Dicke model of 2 + 1 qubits with a diamagnetic term

Qubits with Pauli matrices X, Y, Z form groups of N = 2 and 1, and Σₛ sums over group s. They couple to an untruncated mode through q = a + a† and yₛ = ΣₛXᵢ/√Nₛ. In units of a's quantum,
H = a†a + 0.5Σ₁Zᵢ + 0.75Σ₂Zᵢ + 0.25q² + 0.25qy₁ + 0.4qy₂.
Enclose the ground energy E over all spin sectors, and ⟨q²⟩.

Bounds and percentage ranges are rounded outwards (lower ends down, upper ends up), and product states' energies are rounded up. Gaps and percentage errors come from the printed numbers.

With |A|² = A†A, a†a = |a − a†|²/4 + q²/4 − 1/2, so the commuting coordinates x = (q, y₁, y₂) have the potential xᵀKx/4, with K = [2, 0.5, 0.8; 0.5, 0, 0; 0.8, 0, 0]. The qubits' splittings are Δ = 1, 1.5. If each group were an oscillator (Holstein–Primakoff), the squared frequencies would be the eigenvalues of diag(1, 1, 1.5)(K + diag(0, 1, 1.5)), so z³ − 5.25z² + 7.54z − 2.9775 = 0 and z ≈ 0.660, 1.42, 3.16. The unrounded roots estimate E as (Σ√z − 3.5)/2 − 1.75 ≈ −1.60737. A product state with ⟨X⟩ = 0, 0, and each mode in its best Gaussian state, gives E ≤ −1.54289. Ritz's method on 186 permutation-symmetric states about it gives E ≤ −1.60400, a gain of C ≈ 0.0611.

From below, subtract |A|²/4 for one operator A on each mode and each qubit, as if the ground state were a Gaussian in x.
For a: A = (a − a†) + 1.356q + 0.218y₁ + 0.286y₂. Its commutator leaves (1.356 − 1)/2 = 0.178.
For a qubit of group 1: A = −icY + 1.018(X − y₁/√2) + (0.215q + 0.993y₁ − 0.025y₂)/√2. Its own X has the weight 1.018 + (0.993 − 1.018)/2 = 1.0055, so c = 1/1.0055 ≈ 0.99453 makes the commutator supply 0.5Z. In the sum over the group, Σ(X − y/√N)² = N − y² and its cross terms cancel, so the group costs 2(c² + 1.018²)/4 ≤ 1.01271.
For the single qubit: A = −icY + 0.334q − 0.03y₁ + 1.244y₂, with c = 1.5/1.244. Adding 1.278²(y₂² − 1)/4 = 0 makes its cost (c² + 1.278²)/4 ≤ 0.77181.
Let W's rows be the linear forms in x that end each A. What is left of K is
K + diag(0, 1.018², 1.278²) − WᵀW = [0.003483, 0.000917, 0.002063; 0.000917, 0.001851, −0.000203; 0.002063, −0.000203, 0.003327].
That is positive semidefinite, with the nonzero pivots 0.0035, 0.0016, 0.0018, so E ≥ 0.178 − 1.01271 − 0.77181 = −1.60652.

With more digits, and with parts of W left out:
restriction | lower bound | gap/C | time
no x in the mode's A (adiabatic) | −2.251 | 11 | 10 ms
W diagonal | −2.164 | 9.2 | 10 ms
no q in the qubits' A | −1.659 | 0.90 | 10 ms
no y in the mode's A | −1.669 | 1.1 | 10 ms
no restriction | −1.60482 | 0.013 | 10 ms
The oscillator estimate is too low by 4.1% to 5.6% of C.

Re-optimized squares give H + 0.05q² ≥ −1.56546 and H − 0.05q² ≥ −1.64698. Subtracting E ≤ −1.604 and dividing shows 0.7708 ≤ ⟨q²⟩ ≤ 0.8596 in the ground state, where a's vacuum has 1.

With one thing changed, and C taken afresh in each row:
change | product state's ⟨X⟩ | its energy | oscillator estimate | E | gap/C
mode–qubit couplings × 0.25 | 0, 0 | −1.5428932 | −1.5464874 | [−1.5464807, −1.5464780] | 7.5e-4
× 0.5 | 0, 0 | −1.542893 | −1.557567 | [−1.557449, −1.557408] | 0.0028
× 0.75 | 0, 0 | −1.54289 | −1.57714 | [−1.57647, −1.57623] | 0.0072
× 1.5 | 0, 0 | −1.5428 | −1.7277 | [−1.7005, −1.6942] | 0.042
× 2 | 0.57, 0.723 | −1.614 | unstable | [−1.894, −1.858] | 0.15
each N × 4 | 0, 0 | −6.79289 | −6.85737 | [−6.85668, −6.85640] | 0.0044
each N × 20 | 0, 0 | −34.792893 | −34.857372 | [−34.857230, −34.857170] | 9.3e-4